Moment bounds for a linear bridge between two e_g² ions

The cluster has five orbitals and six electrons, with model parameters in eV:
- ions A and B: orbitals z² and x²−y² at ε = −3; U = 3, J = 0.5
- ligand L: orbital z at ε = 0; no interaction
Each atom has Σ εᵢnᵢ + U Σ nᵢ↑nᵢ↓, plus Kanamori's (U − 5J/2)nᵢnⱼ − 2J Sᵢ·Sⱼ + J(c†ᵢ↑c†ᵢ↓cⱼ↓cⱼ↑ + h.c.) for each pair of its orbitals. The hopping −t Σσ (c†ᵢσ cⱼσ + h.c.) has t = 0.8 for A(z²)–L(z) and B(z²)–L(z).

E(S) is this finite model's lowest energy with total spin S, measured from −9 eV, the rounded minimum without hopping. Do high-degree operators on single atoms or bilinears between atoms give the better lower bound?

Bounds are rounded outwards (lower ones down, upper ones up). Gaps and percentages come from the printed numbers, and those marked ≤ are rounded up.

Writing n(s) for n electrons with spin s, the interacting atoms have these lowest energies at and near their fillings:
- A and B: 1(1/2) at −3; 2(0) at −3.5; 2(1) at −4.5; 3(1/2) at −2.5

Without hopping, a lowest state has 2(1) on A, 2(0) on L and 2(1) on B, at −4.5 − 4.5. With it, numerical eigenvectors give E(0) ≤ −0.6524, E(1) ≤ −0.6155 and E(2) ≤ −0.5099. For certified lower bounds we minimize ⟨H⟩ over symmetric moments that make ⟨X†Y⟩ positive semidefinite for X and Y in one list for the whole cluster, in a state annihilated by Σnᵢ − 6, by the total Sᶻ − S and S⁺, and by operators that lead to an impossible sector. The list always has 1, c, c† and the bilinears within each atom.

One route adds the bilinears between atoms, which gives the D, Q and G conditions. The other makes each interacting atom's density matrix positive, and adds the spin-½ parts of its cubic operators c†cc and quintic ones c†c†ccc, with adjoints, in which just one orbital, a hopping one, appears an odd number of times. For example, with A's orbitals numbered in order, the commutator of c₁↑ with that atom's energy is −3c₁↑ + 3n₁↓c₁↑ + 1.5n₂↑c₁↑ + 2n₂↓c₁↑ − 0.5S⁻₂c₁↓ + 0.5c†₁↓c₂↓c₂↑. Spin dressing adds Sᶻc↑ + S⁻c↓, with an ion's spin and another atom's hopping electron.

constraints | moments for each S | seconds | E(0) ≥ | E(1) ≥ | E(2) ≥ | gap/|E(0)|
atomic density matrices | 29, 52, 52 | 0.3 | −1.020 | −0.926 | −0.5100 | 56%
those + cubic | 47, 88, 88 | 0.7 | −0.6596 | −0.6424 | −0.5100 | 1.1%
those + cubic + quintic | 81, 156, 156 | 1.1 | −0.6588 | −0.6410 | −0.5100 | 0.98%
DQG | 44, 91, 91 | 0.5 | −0.6677 | −0.6156 | −0.5100 | 2.3%
DQG + atomic density matrices | 47, 96, 96 | 1.2 | −0.6677 | −0.6156 | −0.5100 | 2.3%
both routes | 91, 184, 184 | 1.5 | −0.6587 | −0.6156 | −0.5100 | 0.97%
both + spin dressing | 111, 229, 229 | 1.7 | −0.6541 | −0.6156 | −0.5100 | 0.26%

For the singlet, which hopping takes down to −0.652 eV, DQG leaves 2.4 times the gap that the atomic route does. The trial states put the triplet 36.9 meV above the singlet, and the table proves at least 36.8 meV. These are some uncertified optimal moments for S = 0, each rounded on its own, where a hop is Σσ (c†c + h.c.).

mean of | first row | with cubic | DQG | last row | trial state, symmetrized
electrons in A(z²) | 1.079 | 1.149 | 1.149 | 1.147 | 1.145
electrons in A(x²−y²) | 1.089 | 1.000 | 1.000 | 1.000 | 1.000
electrons in L(z) | 1.662 | 1.703 | 1.701 | 1.707 | 1.709
spin squared on A | 1.789 | 1.785 | 1.778 | 1.790 | 1.794
hop A(z²)–L(z) | 1.060 | 0.821 | 0.830 | 0.813 | 0.808
spin product of A and B | −1.718 | −1.725 | −1.687 | −1.700 | −1.703

Scaling every hopping changes the comparison as follows, leaving out S = 2 (within 1 meV throughout).

S | factor | E(S) ≤ | with cubic | gap | DQG | gap
0 | 0.25 | −0.040135 | −0.040195 | 0.15% | −0.04027 | 0.34%
0 | 0.5 | −0.16183 | −0.16242 | 0.36% | −0.1637 | 1.2%
0 | 2 | −2.3587 | −2.4364 | 3.3% | −2.3872 | 1.2%
0 | 4 | −6.6229 | −6.782 | 2.4% | −6.6414 | 0.28%
1 | 0.25 | −0.039834 | −0.04008 | 0.62% | −0.039835 | ≤0.01%
1 | 0.5 | −0.15762 | −0.1607 | 2.0% | −0.15763 | ≤0.01%
1 | 2 | −2.29677 | −2.3635 | 2.9% | −2.29678 | ≤0.01%
1 | 4 | −6.59356 | −6.6459 | 0.79% | −6.59357 | ≤0.01%